Which solvable potential comes closest to a hybrid string potential for bottomonium?

In the continuum in three dimensions, H = −0.2∇² + V(r), in GeV and GeV⁻¹, for two quarks of mass 5, with V(r) = √(1.25 + 0.04r²) + 0.05/r. With n radial nodes, bound the levels (n = 0, ℓ = 3), (n = 1, ℓ = 2), (n = 0, ℓ = 6) and (n = 2, ℓ = 3) by pointwise comparison with solvable potentials. Errors, in brackets, are relative to the kinetic energy.

Bounds are rounded outwards (lower ones down, upper ones up). Errors and the gap come from the printed numbers.

Let U be V plus the centrifugal term. If U − W ≥ c everywhere, min–max puts each level above c plus W's level, and U − W ≤ c puts it below. Each c is proved in interval arithmetic, for rounded parameters. Only some of the forms tried are listed. On each side the last is the best, leaving aside any that barely improves on a simpler one. Errors are measured from the middle of the node count's interval.

For n = 0, ℓ = 3, U = √(1.25 + 0.04r²) + 0.05/r + 2.4/r², and a validated node count gives 1.636074 < E < 1.636075, with a kinetic energy near 0.234.
- The Coulomb form, W = 0.2[s(s − 1)/r² − b/r], has the level 0.2[−b²/(2n + 2s)²]. With s = 4 and b = 8.28: W = 2.4/r² − 1.656/r and U − W ≥ 1.8006, tightest at r ≈ 3.9. Adding 0.2[−(8.28/8)²] ≈ −0.2142 gives E ≥ 1.586 (21%).
- The Pöschl–Teller form, W = 0.2[α²s(s − 1)/sinh²(αr) − α²b(b + 1) sech²(αr)], has the level 0.2[−α²(b − s − 2n)²] if b > s + 2n. With α = 0.08, s = 4 and b = 43.9: W = 0.01536/sinh²(0.08r) − 2.5230208 sech²(0.08r) and U − W ≥ 3.673529, tightest at r ≈ 3.4. Adding 0.2[−(0.08·39.9)²] ≈ −2.037773 gives E ≥ 1.63575 (0.14%).
- From below, the search found no gain from moving s away from 4 in the Coulomb form.
- The pseudoharmonic form, W = 0.2[s(s − 1)/r² + b²r²], has the level 0.2[b(4n + 2s + 1)]. With s = 4.02 and b = 0.266: W = 2.42808/r² + 0.0141512r² and U − W ≤ 1.15915, tightest at r ≈ 4.1. Adding 0.2[0.266·9.04] ≈ 0.48093 gives E ≤ 1.6401 (1.7%).
- The trigonometric Rosen–Morse form, W = 0.2[s(s − 1)α²/sin²(αr) − bα cot(αr)], has the level 0.2[−b²/(2n + 2s)² + α²(n + s)²] inside a wall at π/α. With α = 0.28, s = 5.22 and b = 7.92: W = 0.345405312/sin²(0.28r) − 0.44352 cot(0.28r) and U − W ≤ 1.32684, tightest at r ≈ 3.0 and 4.9. Adding 0.2[1.4616² − (7.92/10.44)²] ≈ 0.31215 gives E ≤ 1.6390 (1.3%).
The gap is 1.4%. This is how far the two best curves lie from U:
r | 2.2 | 3 | 4 | 5.1 | 6.2
probability inside r | 2% | 14% | 50% | 86% | 98%
Pöschl–Teller, below | 0.00224 | 0.00016 | 0.00009 | 0.00023 | 0.00057
trigonometric Rosen–Morse, above | 0.01490 | 0.00002 | 0.00122 | 0.00014 | 0.01568

For n = 1, ℓ = 2, U = √(1.25 + 0.04r²) + 0.05/r + 1.2/r², and a validated node count gives 1.73551 < E < 1.73552, with a kinetic energy near 0.276.
- Coulomb, with s = 3 and b = 8.28: W = 1.2/r² − 1.656/r and U − W ≥ 1.8006, tightest at r ≈ 3.9. Adding 0.2[−(8.28/8)²] ≈ −0.2142 gives E ≥ 1.586 (54%).
- Pöschl–Teller, with α = 0.078, s = 3 and b = 46: W = 0.0073008/sinh²(0.078r) − 2.6307216 sech²(0.078r) and U − W ≥ 3.77968, tightest at r ≈ 3.1. Adding 0.2[−(0.078·41)²] ≈ −2.04544 gives E ≥ 1.7342 (0.48%).
- Trigonometric Rosen–Morse, with α = 0.29, s = 4.16 and b = 6.88: W = 0.221108992/sin²(0.29r) − 0.39904 cot(0.29r) and U − W ≤ 1.3871, tightest at r ≈ 2.2 and 5.7. Adding 0.2[1.4964² − (6.88/10.32)²] ≈ 0.3590 gives E ≤ 1.747 (4.2%).
- Pseudoharmonic, with s = 3.02 and b = 0.261: W = 1.22008/r² + 0.0136242r² and U − W ≤ 1.1696, tightest at r ≈ 4.6. Adding 0.2[0.261·11.04] ≈ 0.5763 gives E ≤ 1.746 (3.8%).

For n = 0, ℓ = 6, U = √(1.25 + 0.04r²) + 0.05/r + 8.4/r², and a validated node count gives 1.943645 < E < 1.943646, with a kinetic energy near 0.372.
- Coulomb, with s = 7 and b = 18.6: W = 8.4/r² − 3.72/r and U − W ≥ 2.2518, tightest at r ≈ 5.2. Adding 0.2[−(18.6/14)²] ≈ −0.3530 gives E ≥ 1.898 (12%).
- Pöschl–Teller, with α = 0.073, s = 6.94 and b = 51.4: W = 0.04393611288/sinh²(0.073r) − 2.870583088 sech²(0.073r) and U − W ≥ 4.050177, tightest at r ≈ 4.7. Adding 0.2[−(0.073·44.46)²] ≈ −2.106758 gives E ≥ 1.94341 (0.063%).
- Pseudoharmonic, with s = 7.01 and b = 0.252: W = 8.42602/r² + 0.0127008r² and U − W ≤ 1.1925, tightest at r ≈ 5.4. Adding 0.2[0.252·15.02] ≈ 0.75701 gives E ≤ 1.9496 (1.6%).
- Trigonometric Rosen–Morse, with α = 0.2, s = 9.05 and b = 18.5: W = 0.58282/sin²(0.2r) − 0.74 cot(0.2r) and U − W ≤ 1.49887, tightest at r ≈ 4.3 and 6.4. Adding 0.2[1.81² − (18.5/18.1)²] ≈ 0.44628 gives E ≤ 1.9452 (0.42%).

For n = 2, ℓ = 3, U = √(1.25 + 0.04r²) + 0.05/r + 2.4/r², and a validated node count gives 2.02709 < E < 2.02710, with a kinetic energy near 0.401.
- Coulomb, with s = 4 and b = 15.1: W = 2.4/r² − 3.02/r and U − W ≥ 2.1131, tightest at r ≈ 4.8. Adding 0.2[−(15.1/12)²] ≈ −0.3167 gives E ≥ 1.796 (58%).
- Pöschl–Teller, with α = 0.075, s = 3.99 and b = 49.4: W = 0.0134213625/sinh²(0.075r) − 2.80098 sech²(0.075r) and U − W ≥ 3.95474, tightest at r ≈ 7.1. Adding 0.2[−(0.075·41.41)²] ≈ −1.92914 gives E ≥ 2.0256 (0.37%).
- Pseudoharmonic, with s = 4.01 and b = 0.247: W = 2.41402/r² + 0.0122018r² and U − W ≤ 1.2089, tightest at r ≈ 5.9. Adding 0.2[0.247·17.02] ≈ 0.8408 gives E ≤ 2.050 (5.7%).
- Trigonometric Rosen–Morse, with α = 0.23, s = 5.7 and b = 12.3: W = 0.2834382/sin²(0.23r) − 0.5658 cot(0.23r) and U − W ≤ 1.5437, tightest at r ≈ 2.6 and 7.3. Adding 0.2[1.771² − (12.3/15.4)²] ≈ 0.4997 gives E ≤ 2.044 (4.2%).

By these comparisons, the step from (n = 0, ℓ = 3) up to (n = 1, ℓ = 2) is between 0.095 and 0.111, which proves their order.